A band-filling lower bound for the Kondo lattice model on the tetragonal lattice of chains at n = 1

Spin-½ electrons move on an infinite three-dimensional lattice. Each site i also has a localized spin ½, labelled i′. The bond vectors, in the lattice basis, are of two types:
  α (chains): (1,0,0), with t = 1
  β (between chains): (0,1,0), (0,0,1), with t = 0.7
Each site has six bonds.

  H = −Σ_bonds t T_ij + Σ_sites J_K S_i·S_i′,

with T_ij = Σ_σ (c†_iσ c_jσ + h.c.), n_i = n_i↑ + n_i↓ and S_i the spin at i. Here J_K = 2. There is n = 1 electron per site, and e is the ground-state energy per site. How well does Pauli's principle for composite fermions bound e?

Bounds are rounded outwards (lower ones down, upper ones up). Gaps and percentages come from the printed numbers.

All sites are equivalent, so a ground state averaged over lattice symmetries and spin rotations has ⟨n_iσ⟩ = 1/2. Let F_i = (S_i′·σ)c_i, with σ the Pauli matrices, and y = S_i·S_i′. Summed over spin, c†F = 2y and F†F = (3/4)n_i − 2y. The mean anticommutators are 1 for c and 3/4 − 2⟨y⟩ for F, with no cross term, and ⟨y⟩ ≥ −3/4 makes the latter at most 9/4. For any μ and λ, H − (μ − 3λ/4)N is a quadratic form in (c, F), and each level ε of the hopping matrix gives it the block [[ε − μ, 0.5 + λ/2], [0.5 + λ/2, λ]]. Since 0 ≤ A†A ≤ {A, A†} for any sum A of these operators, the matching block of occupations lies between 0 and diag(1, 9/4). Its least energy f is the sum of the negative eigenvalues of that diagonal matrix times the form's block. They solve E² − τE + D = 0, with τ the product's trace and D its determinant. With both spins,
  e ≥ μ − 0.75λ + 2 avg f(ε),
where avg is the mean over the levels.

The band is ε = −2 cos k₁ − 1.4 cos k₂ − 1.4 cos k₃. Let w sum the products of t over the walks of j steps from the origin to each site. By j:
    1: 1 on (−1,0,0), (1,0,0); 0.7 on (0,−1,0), (0,0,−1), (0,0,1), (0,1,0). Σw² = 3.96.
    2: 3.96 on (0,0,0); 1.4 on (−1,−1,0), (−1,0,−1), (−1,0,1), (−1,1,0), (1,−1,0), (1,0,−1), (1,0,1), (1,1,0); 1 on (−2,0,0), (2,0,0); 0.98 on (0,−1,−1), (0,−1,1), (0,1,−1), (0,1,1); 0.49 on (0,−2,0), (0,0,−2), (0,0,2), (0,2,0). Σw² = 38.1636.
    3: 8.88 on (−1,0,0), (1,0,0); 7.287 on 4 sites; 2.94 on 8 sites; 2.1 on 8 sites; 1.47 on 8 sites; 1.029 on 8 sites; 1 on (−3,0,0), (3,0,0); 0.343 on 4 sites. Σw² = 502.7676.
    4: 38.1636 on (0,0,0); 20.748 on 8 sites; 17.5224 on 4 sites; 15.76 on (−2,0,0), (2,0,0); 9.7216 on 4 sites; 5.88 on 8 sites; 4.116 on 16 sites; 2.94 on 8 sites; 2.8 on 8 sites; 1.4406 on 4 sites; 1.372 on 8 sites; 1 on (−4,0,0), (4,0,0); 0.9604 on 8 sites; 0.2401 on 4 sites. Σw² ≈ 7715.7.
The moment M_j = avg ε^j is (−1)^j w at the start, and M_2j = Σw². So M_2 = 3.96, M_4 = 38.1636, M_6 = 502.7676 and M_8 ≈ 7715.7, and odd ones vanish. Numbers marked ≈ are rounded from exact fractions, which the later steps use.

A site's |t| add up to 4.8, so x = ε/4.8 lies in [−1, 1], and any polynomial p(x) ≤ f there gives a bound. It suffices that p ≤ 0, p ≤ τ and p² − τp + D ≥ 0, which exact root isolation confirms. The mean of x^j is M_j/4.8^j, shown rounded where it is long.
  μ = −0.3, λ = 0.1: τ = ε + 0.525, D = 0.225ε − 0.613125, p = −2.228x² + 2.33x − 0.648, and −0.375 + 2(−0.648 − 2.228 × 0.17188) gives e ≥ −2.4369.
  μ = −0.3, λ = 0.1: τ = ε + 0.525, D = 0.225ε − 0.613125, p = 0.972x⁴ − 0.004x³ − 2.691x² + 2.324x − 0.602, and −0.375 + 2(−0.602 − 2.691 × 0.17188 + 0.972 × 0.071893) gives e ≥ −2.3643.
  μ = −0.2, λ = 0.1: τ = ε + 0.425, D = 0.225ε − 0.635625, p = −1.415x⁶ + 0.02x⁵ + 2.627x⁴ − 0.1x³ − 3.104x² + 2.436x − 0.624, and −0.275 + 2(−0.624 − 3.104 × 0.17188 + 2.627 × 0.071893 − 1.415 × 0.041107) gives e ≥ −2.3287.
For the last, with each entry rounded from its exact value:
ε | τ | D | roots | f | p
−4.8 | −4.375 | −1.716 | −4.737, 0.362 | −4.737 | −4.872
−3.6 | −3.175 | −1.446 | −3.579, 0.404 | −3.579 | −3.580
−2.4 | −1.975 | −1.176 | −2.454, 0.479 | −2.454 | −2.464
−1.2 | −0.775 | −0.906 | −1.415, 0.640 | −1.415 | −1.416
0 | 0.425 | −0.636 | −0.613, 1.038 | −0.613 | −0.624
1.2 | 1.625 | −0.366 | −0.200, 1.825 | −0.200 | −0.201
2.4 | 2.825 | −0.096 | −0.033, 2.858 | −0.033 | −0.052
3.6 | 4.025 | 0.174 | 0.044, 3.981 | 0 | −0.001
4.8 | 5.225 | 0.444 | 0.086, 5.139 | 0 | −0.160

Upper bounds come from trial states. Uncorrelated sites, filled at random so as to minimize just the on-site terms, have energy −1.5. A Fermi sea among frozen local spins (hardly any net spin) gives e ≤ −1.7573. Separate rods holding 1/2 of the bonds, in matrix-product states of bond dimension 120, give e ≤ −1.9160. A gap is the distance from a lower bound to −1.9160, relative to the energy −1.5 + 1.9160 = 0.4160 gained over the uncorrelated sites.

Higher degrees use longer walks:
highest degree allowed | μ | λ | lower bound | gap | seconds
2 | −0.3 | 0.1 | −2.4369 | 125% | 0.2
4 | −0.3 | 0.1 | −2.3643 | 108% | 0.2
6 | −0.2 | 0.1 | −2.3287 | 99% | 0.2
8 | −0.18 | 0.09 | −2.3201 | 97% | 0.2
12 | −0.2 | 0.1 | −2.3140 | 96% | 0.3
16 | −0.2 | 0.11 | −2.3134 | 96% | 0.5
24 | −0.2 | 0.11 | −2.3129 | 95% | 0.8

Bounding the two parts of H separately gives −1.6492 for the free band (at degree 24) and −1.5 for the on-site term, or −3.1492 together, a gap of 296%. The table's last row closes 68% of that. With λ = 0, which leaves out the identity for F†F, degree 24 gives −2.3477 in place of −2.3129.

Anderson's bound instead spreads one cell of H over equivalent terms of an operator h on the sites 000 001 100 101, numbered from 1, and takes its lowest level over all particle numbers. Sites are named by position, so 100 is the site at (1,0,0). The best weights round to
  h = −(T_13 + T_24)/2 − 1.4(T_12 + T_34)/2 + 2(S_1·S_1′ + S_2·S_2′ + S_3·S_3′ + S_4·S_4′)/4.
With 0, 1, 2, … electrons the lowest levels are about 0.00, −1.42, −2.51, −2.88, −3.127, −2.88, −2.51, −1.42, 0.00. The proved minimum gives e ≥ −3.1271.
Below, J_K varies, and new upper bounds are from mean-field states or uncorrelated sites.
J_K | separate parts | degree 24 | cluster | upper bound
0.5 | −2.0242 | −1.7087 | −2.8160 | −1.6424
1 | −2.3992 | −1.8615 | −2.8736 | −1.6700
2 | −3.1492 | −2.3129 | −3.1271 | −1.9160
4 | −4.6492 | −3.4972 | −4.0038 | −3.0000
8 | −7.6492 | −6.2568 | −6.5072 | −6.0000
The cluster never beats the degree-24 bound here.

Result: −2.3129 ≤ e ≤ −1.9160, a gap of 95%. The lower bound comes from band filling at degree 24, by a separate certificate that is not shown. The best mean-field energy found, −1.7573, is too high by 0.1587 to 0.5556.